Certifying the spin gap of an open chain of 10 sites in the extended Hubbard model

The 10 sites have one orbital each, and the nine bonds are 1–2–…–10. The Hamiltonian is H = −t Σ hᵢⱼ + U Σ nᵢ↑nᵢ↓ + V Σ (nᵢ − 1)(nⱼ − 1), where hᵢⱼ = Σσ (c†ᵢσ cⱼσ + h.c.) hops along a bond. Here t = 1, U = 1 and V = 0.5 on the bonds, so energies are in units of t.

For six electrons in this finite lattice model, E(S) is the lowest energy with total spin S. Which spin lies lowest, and by how much?

Bounds are rounded outwards (lower ones down, upper ones up). Gaps and percentages come from the rounded numbers.

The one-electron levels are ±1.9190, ±1.6825, ±1.3097, ±0.8308 and ±0.2846, so six free electrons close a shell below a gap of 0.4789. Site by site, the frontier orbitals are (0.32, 0.42, 0.23, −0.12, −0.39, −0.39, −0.12, 0.23, 0.42, 0.32) at −1.3097 and (0.39, 0.32, −0.12, −0.42, −0.23, 0.23, 0.42, 0.12, −0.32, −0.39) at −0.8308.

S | multiplets | free electrons | E(S) ≤ (numerical eigenvector)
0 | 4,950 | −9.82 | −9.079
1 | 6,930 | −9.34 | −8.662
2 | 2,310 | −7.95 | −7.420
3 | 210 | −5.74 | −5.498

The trial states suggest Δ = E(1) − E(0) ≈ 0.417, but a positive lower bound on Δ needs a lower bound on E(1) above −9.079. We minimize ⟨H⟩ over moments for which ⟨A†B⟩ is a positive semidefinite matrix, and verify the dual solution in interval arithmetic. The sector enters as ⟨A†Z⟩ = 0 for Z = Σnᵢ − 6 and the total Sᶻ − S and S⁺, which annihilate a multiplet's top state. Moments are averaged over the symmetry (1↔10, 2↔9, 3↔8, 4↔7, 5↔6). Rung 0 draws A and B from 1, cᵢσ, nᵢ, nᵢ↑nᵢ↓, cᵢ↑cᵢ↓ and the spins Sᵢ, and each later rung adds a family, all together with adjoints, spin-rotated images and i ↔ j.

rung | added | moments | seconds | E(0) ≥ | E(1) ≥ | Δ ≥ | Δ ≤
0 | – | 180 and 325 | 0.2 | −10.223 | −9.744 | −0.665 | 1.561
1 | nᵢ↓cᵢ↑ on the 10 sites | 250 and 465 | 0.2 | −10.186 | −9.719 | −0.640 | 1.524
2 | c†ᵢσ cⱼσ′ and cᵢσ cⱼσ′ on the 9 bonds | 502 and 1129 | 1.4 | −9.270 | −8.828 | 0.251 | 0.608
3 | Sᶻᵢcⱼ↑ + S⁻ᵢcⱼ↓ on the 9 bonds | 706 and 1537 | 2.5 | −9.227 | −8.796 | 0.283 | 0.565
4 | nᵢcⱼ↑ on the 9 bonds | 1026 and 2185 | 6.6 | −9.148 | −8.718 | 0.361 | 0.486
5 | c†ⱼ↓cᵢ↑cᵢ↓ on the 9 bonds | 1458 and 3049 | 12 | −9.131 | −8.707 | 0.372 | 0.469

Rung 2 is the first to prove Δ > 0, and the last bracket is 23% as wide as the expected gap. For the other spins, rung 0 without the condition on S⁺ gives E(S) ≥ −8.316 for all S ≥ 2. So the ground state is a singlet, and these bounds put every other spin at least 0.372 higher. The differences of each rung's two lower bounds, 0.467, 0.442, 0.431, 0.430 and 0.424 from rung 1 on, are only estimates. At rung 4, a rotation-invariant mixture with only ⟨S²⟩ ≥ 2 has 1026 moments and gives E(1) ≥ −9.066, a loss of 0.348. Keeping Sᶻ = 1 but dropping the condition on S⁺ gives −8.718, with no loss at these digits.

Some uncertified moments at rung 5, beside the symmetry-averaged trial states', are:

moment | S = 0, optimum | S = 0, trial | S = 1, optimum | S = 1, trial
⟨Sᶻ₁⟩ | 0.000 | 0.000 | 0.122 | 0.124
⟨Sᶻ₂⟩ | 0.000 | 0.000 | 0.158 | 0.161
⟨Sᶻ₃⟩ | 0.000 | 0.000 | 0.020 | 0.011
⟨Sᶻ₄⟩ | 0.000 | 0.000 | 0.096 | 0.097
⟨Sᶻ₅⟩ | 0.000 | 0.000 | 0.103 | 0.107
⟨h₁₂⟩ | 0.987 | 0.989 | 0.976 | 0.979
⟨h₂₃⟩ | 1.322 | 1.355 | 1.048 | 1.057
⟨h₃₄⟩ | 0.923 | 0.906 | 1.068 | 1.077
⟨h₄₅⟩ | 1.000 | 0.985 | 1.100 | 1.112
⟨h₅₆⟩ | 1.225 | 1.260 | 0.842 | 0.809
electrons per orbital at −1.6825 | 1.968 | 1.978 | 1.955 | 1.978
electrons per orbital at −1.3097 | 1.885 | 1.964 | 1.021 | 1.003
electrons per orbital at −0.8308 | 0.123 | 0.040 | 0.957 | 0.992
electrons per orbital at −0.2846 | 0.022 | 0.017 | 0.060 | 0.020

For other values of V the first rungs give these lower bounds on Δ.

V | E(0) ≤ | E(1) ≤ | difference | rung 1 | rung 2 | rung 3 | rung 4
0 | −8.998 | −8.626 | 0.372 | 0.230 | 0.293 | 0.333 | 0.347
0.125 | −9.003 | −8.621 | 0.382 | 0.033 | 0.286 | 0.325 | 0.353
0.25 | −9.018 | −8.625 | 0.393 | −0.175 | 0.275 | 0.312 | 0.357
1 | −9.322 | −8.852 | 0.470 | −1.819 | 0.151 | 0.192 | 0.351